One electron on the bare nuclei of C₄H₅NO₂ (SMILES COc1ncco1)

The 12 nuclei of C₄H₅NO₂ are fixed by this idealized Z-matrix, in bohr and degrees:
C1
O2 C1 2.7
C3 O2 2.5 C1 114
N4 C3 2.5 O2 129 C1 0
C5 N4 2.6 C3 103 O2 180
C6 C5 2.6 N4 110 C3 0
O7 C6 2.6 C5 108 N4 0
H8 C1 2.05 O2 111 C3 −60
H9 C1 2.05 O2 108 C3 180
H10 C1 2.05 O2 111 C3 60
H11 C5 2.05 N4 122 C3 180
H12 C6 2.05 C5 135 N4 180
One nonrelativistic electron in ℝ³ has H = −½Δ − Σ Zᵢ/rᵢ in atomic units. We enclose the deepest levels of this ion, C₄H₅NO₂⁵¹⁺.

Bounds are rounded outwards (lower ones down, upper ones up). Percentages come from the printed numbers.

Near a nucleus Z, the other 11 attract by Φ + U₁ + U₂ + …, where the multipole Uₗ has the angular mean square (Mₗrˡ)²/(2l+1), so M₁ is the field. Its 1s level should be near e = −Z²/2 − Φ. Distances are shown rounded, but all sums use them unrounded.
O2: Φ = 6/2.7 + 6/2.5 + 7/4.51 + 6/6.46 + 6/6.39 + 8/4.28 + 2×1/3.93 + 1/3.86 + 1/8.36 + 1/8.16 ≈ 10.919, so e ≈ −42.919. The fields, 0.96 from C3, 0.82 from C1, 0.44 from O7, 0.34 from N4 and 7 more, combine to M₁ = 1.73; M₂ = 0.594 and M₃ = 0.243.
O7: Φ = 6/6.71 + 8/4.28 + 6/2.57 + 7/4.29 + 6/4.21 + 6/2.6 + 2×1/7.34 + 1/8.14 + 1/6.20 + 1/3.98 ≈ 11.272, so e ≈ −43.272. The fields, 0.91 from C3, 0.89 from C6, 0.44 from O2, 0.38 from N4 and 7 more, combine to M₁ = 2.04; M₂ = 0.526 and M₃ = 0.226.

Cutting space into disjoint balls and their exterior, with Neumann conditions, lowers every level. For a nucleus alone in a ball of radius d, the slopes of hydrogen's regular s and p solutions at Zd give floors, in units of Z²: O (d = 0.7) has its first two levels above −0.503×64 and −0.181×64; N (d = 0.7) has no level under −0.508×49; C (d = 0.7) has no level under −0.522×36; H (d = 0.6) has no level under −2.557. In N4's ball the others attract by at most Σ Z/(distance − 0.7) ≈ 6/4.50 + 8/3.81 + 6/1.8 + 6/1.9 + 6/3.56 + 8/3.59 + 2×1/4.44 + 1/6.52 + 1/3.38 + 1/5.59, which rounds up to 15.0. The exterior's potential is harmonic, so it is lowest on some ball's surface. For each ball, here are that attraction, the floors under its first two levels, and the floor under the potential on its surface.
ball | others | first | second | surface
C1 | 12.7 | −31.5 | – | −21.3
O2 | 13.7 | −45.9 | −25.3 | −25.2
C3 | 19.0 | −37.8 | – | −27.6
N4 | 15.0 | −39.9 | – | −25.0
C5, C6 | 14.7 | −33.5 | – | −23.3
O7 | 14.2 | −46.4 | −25.8 | −25.7
H8 (the worst H) | 13.3 | −15.9 | – | −15.0
So at most 2 levels lie under ρ = −39.9, set by N4's first level, and the ground energy is at least −46.4, against −1352 for the united atom. The balls tried give no ρ a full hartree above the 1s levels of C and N, so those aren't enclosed.

With that count, Temple's lower bound lies about σ²/(−39.9 − e) under the energy of a trial function with variance σ². A plain 1s has σ² ≈ M₁²/Z² + 9M₂²/2Z⁴ + 45M₃²/Z⁶. The factor 1 + Σ Uₗ(1/(lZ²) + r/((l+1)Z)), over l ≤ L, cancels those multipoles and gains about 9M₁²/4Z⁴ + 15M₂²/2Z⁶ + 525M₃²/8Z⁸.
O2: σ² ≈ 1.73²/64 + 0.594²/910 + 0.243²/5825 ≈ 0.047, and with every remainder bounded it is at most 0.048, costing 0.048/3.02 = 0.016. Polarizing gains 0.0016 + 1.0×10⁻⁵ + 2.3×10⁻⁷, and leaves σ² ≤ 0.00047, 3.5×10⁻⁵, 2.2×10⁻⁵ for L = 1, 2, 3.
O7: σ² ≈ 2.04²/64 + 0.526²/910 + 0.226²/5825 ≈ 0.065, and with every remainder bounded it is at most 0.066, costing 0.066/3.37 = 0.020. Polarizing gains 0.0023 + 7.9×10⁻⁶ + 2.0×10⁻⁷, and leaves σ² ≤ 0.00041, 5.1×10⁻⁵, 3.9×10⁻⁵ for L = 1, 2, 3.

Lehmann's method treats the 2 functions together: if (H−λ)(H−ρ) is negative on the span of m of them, m levels lie between λ and ρ. Terms between sites are bounded by Cauchy–Schwarz. This and Ritz's upper bounds take 0.2 s of interval arithmetic. The table has each level's enclosure without polarization, its widths before rounding as L grows, and the best enclosure.
level | near | L=0 | widths at L=1, 2, 3 | best | width/Φ
1 | O7 | [−43.292, −43.272] | 0.0001, 1×10⁻⁵, 1×10⁻⁵ | [−43.274527, −43.274516] | 0.0001%
2 | O2 | [−42.936, −42.919] | 0.0002, 1×10⁻⁵, 6×10⁻⁶ | [−42.921061, −42.921053] | 7×10⁻⁵%

The O levels spread over at least 0.353, from O7 up to O2. To more digits O7's e is in [−43.2722294, −43.2722293], so level 1 lies between 0.00228 and 0.00230 below it. The balls' −46.4 was 7.2% too low.